Temple's inequality for the Bose–Hubbard model on a graph of eight sites and ten bonds

The bonds ⟨ij⟩ are 1–2, 1–3, 2–4, 3–4, 3–5, 3–6, 4–7, 4–8, 5–8, 6–7. N bosons have H = −Σ t(bᵢ†bⱼ + bⱼ†bᵢ) + Σ U nᵢ(nᵢ − 1)/2. Enclose the lowest eigenvalue E₀ for
  (a) N = 2; t = 1; U = 6
  (b) N = 2; t = 2; U = 1

Bounds on energies and overlaps are rounded outwards (lower ones down, upper ones up). Percentages come from the rounded numbers as printed.

(a) Use the symmetric wavefunction ψ of the N positions, labelled by the sites' occupations. A hop from a site with n bosons then carries a factor n. No off-diagonal element is positive, so by Perron–Frobenius some ground state is nonnegative and has every symmetry. Up to the site permutations (1 7 5 2 6 8)(3 4) and (1 5)(2 8), the amplitudes (with their weights) are ψ₁ on 20000000 (6), ψ₂ on 11000000 (6), ψ₃ on 10100000 (12), ψ₄ on 10010000 (12), ψ₅ on 10001000 (12), ψ₆ on 10000010 (12), ψ₇ on 00200000 (2), ψ₈ on 00110000 (2). The weight w counts the configurations that share an amplitude, times N!/Π nᵢ!. H is symmetric for the squared norm Σ wψ², and ⟨H⟩ = Σ wψ(Hψ)/Σ wψ². On the amplitudes, H acts as
  (Hψ)₁ = 6ψ₁ − 2ψ₂ − 2ψ₃
  (Hψ)₂ = −2ψ₁ − 2ψ₄
  (Hψ)₃ = −ψ₁ − 2ψ₄ − 2ψ₅ − ψ₇
  (Hψ)₄ = −ψ₂ − 2ψ₃ − 2ψ₆ − ψ₈
  (Hψ)₅ = −2ψ₃ − 2ψ₆
  (Hψ)₆ = −2ψ₄ − 2ψ₅
  (Hψ)₇ = −6ψ₃ + 6ψ₇ − 2ψ₈
  (Hψ)₈ = −6ψ₄ − 2ψ₇

Delete row and column 4. What is left maps (1, 1, 3, 3, 2, 3, 2) to (−2, −2, −10, −10, −6, −4, −6), so none of its levels is below the smallest entry-by-entry ratio of the second vector to the first (Barta). By interlacing, the second level of these equations is at least β = −10/3. Then ⟨(H − E₀)(H − β)⟩ ≥ 0 gives E₀ ≥ ⟨H⟩ − σ²/(β − ⟨H⟩), for a state of variance σ² with ⟨H⟩ < β (Temple), while E₀ ≤ ⟨H⟩.

ψ = (1, 1, 2, 3, 2, 2, 2, 4) has Hψ = (0, −8, −13, −13, −8, −10, −8, −22), and
  ⟨ψ|ψ⟩ = 6 + 6 + 48 + 108 + 48 + 48 + 8 + 32 = 304
  ⟨ψ|Hψ⟩ = −48 − 312 − 468 − 192 − 240 − 32 − 176 = −1468
  ⟨Hψ|Hψ⟩ = 384 + 2028 + 2028 + 768 + 1200 + 128 + 968 = 7504
So ⟨H⟩ = −1468/304 = −367/76 ≤ −4.8289 and σ² = 7504/304 − (1468/304)² ≈ 1.3655. In terms of the three sums, Temple's bound is (β⟨ψ|Hψ⟩ − ⟨Hψ|Hψ⟩)/(β⟨ψ|ψ⟩ − ⟨ψ|Hψ⟩), so E₀ ≥ [−(10/3)·(−1468) − 7504]/[−(10/3)·304 + 1468] = −178/31 ≥ −5.7420.

ψ = (2, 4, 7, 8, 5, 5, 6, 12) has Hψ = (−10, −20, −34, −40, −24, −26, −30, −60), and
  ⟨ψ|ψ⟩ = 24 + 96 + 588 + 768 + 300 + 300 + 72 + 288 = 2436
  ⟨ψ|Hψ⟩ = −120 − 480 − 2856 − 3840 − 1440 − 1560 − 360 − 1440 = −12096
  ⟨Hψ|Hψ⟩ = 600 + 2400 + 13872 + 19200 + 6912 + 8112 + 1800 + 7200 = 60096
So ⟨H⟩ = −12096/2436 = −144/29 ≤ −4.9655 and σ² = 60096/2436 − (12096/2436)² ≈ 0.0136. Then E₀ ≥ [−(10/3)·(−12096) − 60096]/[−(10/3)·2436 + 12096] = −2472/497 ≥ −4.9739. This state's squared overlap with the ground state is at least (β − ⟨H⟩)/(β − E₀) (Eckart), and so by the lower bound at least 0.994.

Hence −4.9739 ≤ E₀ ≤ −4.9655, a gap of 0.17% of the trial energy's depth below the best unsymmetrized configuration (at 0). Numerically (uncertified) E₀ ≈ −4.96834, so the lower bound has 66% of the slack.

(b) Now
  (Hψ)₁ = ψ₁ − 4ψ₂ − 4ψ₃
  (Hψ)₂ = −4ψ₁ − 4ψ₄
  (Hψ)₃ = −2ψ₁ − 4ψ₄ − 4ψ₅ − 2ψ₇
  (Hψ)₄ = −2ψ₂ − 4ψ₃ − 4ψ₆ − 2ψ₈
  (Hψ)₅ = −4ψ₃ − 4ψ₆
  (Hψ)₆ = −4ψ₄ − 4ψ₅
  (Hψ)₇ = −12ψ₃ + ψ₇ − 4ψ₈
  (Hψ)₈ = −12ψ₄ − 4ψ₇

Delete row and column 4. What is left maps (2, 1, 3, 2, 1, 5, 3) to (−14, −8, −22, −16, −8, −43, −20), so β = −43/5.

ψ = (1, 1, 2, 2, 1, 1, 3, 3) has Hψ = (−11, −12, −20, −20, −12, −12, −33, −36), and
  ⟨ψ|ψ⟩ = 6 + 6 + 48 + 48 + 12 + 12 + 18 + 18 = 168
  ⟨ψ|Hψ⟩ = −66 − 72 − 480 − 480 − 144 − 144 − 198 − 216 = −1800
  ⟨Hψ|Hψ⟩ = 726 + 864 + 4800 + 4800 + 1728 + 1728 + 2178 + 2592 = 19416
So ⟨H⟩ = −1800/168 = −75/7 ≤ −10.7142 and σ² = 19416/168 − (1800/168)² ≈ 0.7755. Then E₀ ≥ [−(43/5)·(−1800) − 19416]/[−(43/5)·168 + 1800] = −410/37 ≥ −11.0811.

ψ = (4, 4, 7, 7, 4, 4, 11, 12) has Hψ = (−40, −44, −74, −76, −44, −44, −121, −128), and
  ⟨ψ|ψ⟩ = 96 + 96 + 588 + 588 + 192 + 192 + 242 + 288 = 2282
  ⟨ψ|Hψ⟩ = −960 − 1056 − 6216 − 6384 − 2112 − 2112 − 2662 − 3072 = −24574
  ⟨Hψ|Hψ⟩ = 9600 + 11616 + 65712 + 69312 + 23232 + 23232 + 29282 + 32768 = 264754
So ⟨H⟩ = −24574/2282 ≤ −10.7686 and σ² = 264754/2282 − (24574/2282)² ≈ 0.0551. Then E₀ ≥ [−(43/5)·(−24574) − 264754]/[−(43/5)·2282 + 24574] ≥ −10.7941. This state's squared overlap with the ground state is at least 0.988.

Hence −10.7941 ≤ E₀ ≤ −10.7686, a gap of 0.24% of the trial energy's depth below the best unsymmetrized configuration (at 0). Numerically E₀ ≈ −10.7734, so the lower bound has 81% of the slack.